Closed-walk bounds for the Γ-matrix Kitaev model on the triangle-decorated square-octagon lattice, K = (1, 3, 2, 3)

Eight-level systems, each with seven anticommuting Hermitian matrices Γ that square to 1, sit on the infinite square-octagon lattice with an extra site joined to both ends of every bond. Its 2D cell has ten sites (A1 to A4, B1 to B4, C1, C2), and A4(0,−1) is A4 shifted by (0,−1) cells. Each cell's 18 bonds form four symmetry classes:
class 1, K₁ = 1: A1–A2, A1–A3, A2–A4, A3–A4 (original bonds, making squares)
class 2, K₂ = 3: A1–B1, A1–B4, A2–B1, A2–B3, A3–B2, A3–B4, A4–B2, A4–B3 (making octagons)
class 3, K₃ = 2: A1–A4(0,−1), A2–A3(−1,0) (original bonds, making dimers)
class 4, K₄ = 3: A1–C1, A2–C2, A3–C2(1,0), A4–C1(0,1) (making three-site paths)
A site uses a different Γ for each of its bonds in H = Σ K ΓᵢΓⱼ. Bound the ground-state energy per site, e, without assuming a flux sector.

Bounds are rounded outwards (lower ones down, upper ones up). Gaps come from the printed bounds.

Kitaev's mapping turns H into free Majorana fermions with conserved bond signs uᵢⱼ = −uⱼᵢ = ±1. For the best signs, e = −⟨|ε|⟩/2, averaged over the eigenvalues ε of Mᵢⱼ = iKuᵢⱼ. Row sums show |ε| ≤ 13. The moments μₙ = ⟨εⁿ⟩ count closed walks, and odd loops cancel against their reverses. Let w₁, w₂, w₃, w₄, w₅ be the mean product of iu around these loops, from −1 (π flux) to 1:
w₁: A1–A2–A4–A3, one square a cell
w₂: A1–A2–A4–B2–A3–B4, four hexagons a cell
w₃: A1–A2–B3–A4–A3–B4, two hexagons a cell
w₄: A1–B1–A2–B3–A4–B2–A3–B4, one octagon a cell
w₅: A1–A3–A2(1,0)–A1(1,0)–A4(1,−1)–A2(1,−1)–A3(0,−1)–A4(0,−1), one octagon a cell
With ΣK² = 33 at A1, 18 at B1 and 18 at C1,
  μ₂ = 24
  μ₄ = 5292/5 + (4/5)w₁
  μ₆ = 53880 + (768/5)w₁ + (1944/5)w₂ + (972/5)w₃
  μ₈ = 14690536/5 + 18368w₁ + (331776/5)w₂ + (165888/5)w₃ + (52488/5)w₄ + (128/5)w₅

Per cell, M maps the amplitudes of six B and C sites onto only four A sites, so 1/5 of the modes are zero in every sector. Leaving those out makes μ₀ = 4/5. Cauchy–Schwarz gives e ≥ −√(μ₀μ₂)/2 ≥ −2.1909. An even polynomial that touches t = |ε| from above at 4 and 7 uses more:
  116816 + 13605t² − 158t⁴ + t⁶ − 74536t = (t − 4)²(t − 7)²(149 + 22t + t²) ≥ 0.
Averaging gives 74536⟨|ε|⟩ ≤ 1533128/5 + (136/5)w₁ + (1944/5)w₂ + (972/5)w₃, which is at most 307236, at w₁ = 1, w₂ = 1 and w₃ = 1. So e ≥ −76809/37268 > −2.0610.

For a trial sector, take u = 1 along each bond as listed, but −1 on A1–A3, A3–B2, A1–A4(0,−1) and A4–C1(0,1), repeated in every cell. Then w₁ = −1, w₂ = 1, w₃ = 1, w₄ = −1 and w₅ = −1, and this sector has μ₄ = 5288/5 and μ₆ = 271548/5. Hölder's inequality gives e ≤ −√(μ₂³/μ₄)/2 ≤ −1.8076, and polynomials under |ε| of degree 8, 12 and 60 give −1.9642, −2.0092 and −2.0358. An uncertified band sum is −2.0358.

Any even polynomial above |ε| on [0, 13] bounds e from below once every loop is given its worst flux. A linear program picks one of each degree, and Sturm's theorem checks it. The last two columns describe the uncertified optimum, and like the gap they use the loop relations.
degree | loop types | e ≥ | with loop relations | relative gap to −2.0358 | touches at t | w₁, w₂, w₃, w₄
2 | 0 | −2.1909 | −2.1909 | 7.6% | 5.5 | –
4 | 1 | −2.1439 | −2.1439 | 5.3% | 5.2, 13.0 | −1
6 | 3 | −2.0580 | −2.0580 | 1.1% | 3.6, 7.4 | 1, 1, 1
8 | 5 | −2.0538 | −2.0538 | 0.88% | 3.5, 7.3, 13.0 | 1, 1, 1, −1
10 | 15 | −2.0409 | −2.0409 | 0.25% | 2.8, 5.9, 7.9 | −1, 1, 1, −1
12 | 60 | −2.0403 | −2.0403 | 0.22% | 2.8, 5.8, 7.8, 13.0 | −1, 1, 1, −1
14 | 258 | −2.0381 | −2.0376 | 0.088% | 2.5, 4.9, 6.9, 8.1 | −1, 1, 1, −1
The 2656 loop relations at degree 14 are among the linear inequalities that follow when two loops' signs fix that of a third.

The best lower bound is the table's entry for degree 14 with loop relations, from a separate polynomial that isn't printed. So −2.0376 ≤ e ≤ −2.0358. The 0.0018 between the bounds is too wide for this energy argument to fix the sign of w₁, w₂ or w₃. Only w₁, w₂ and w₃ were tested in this way.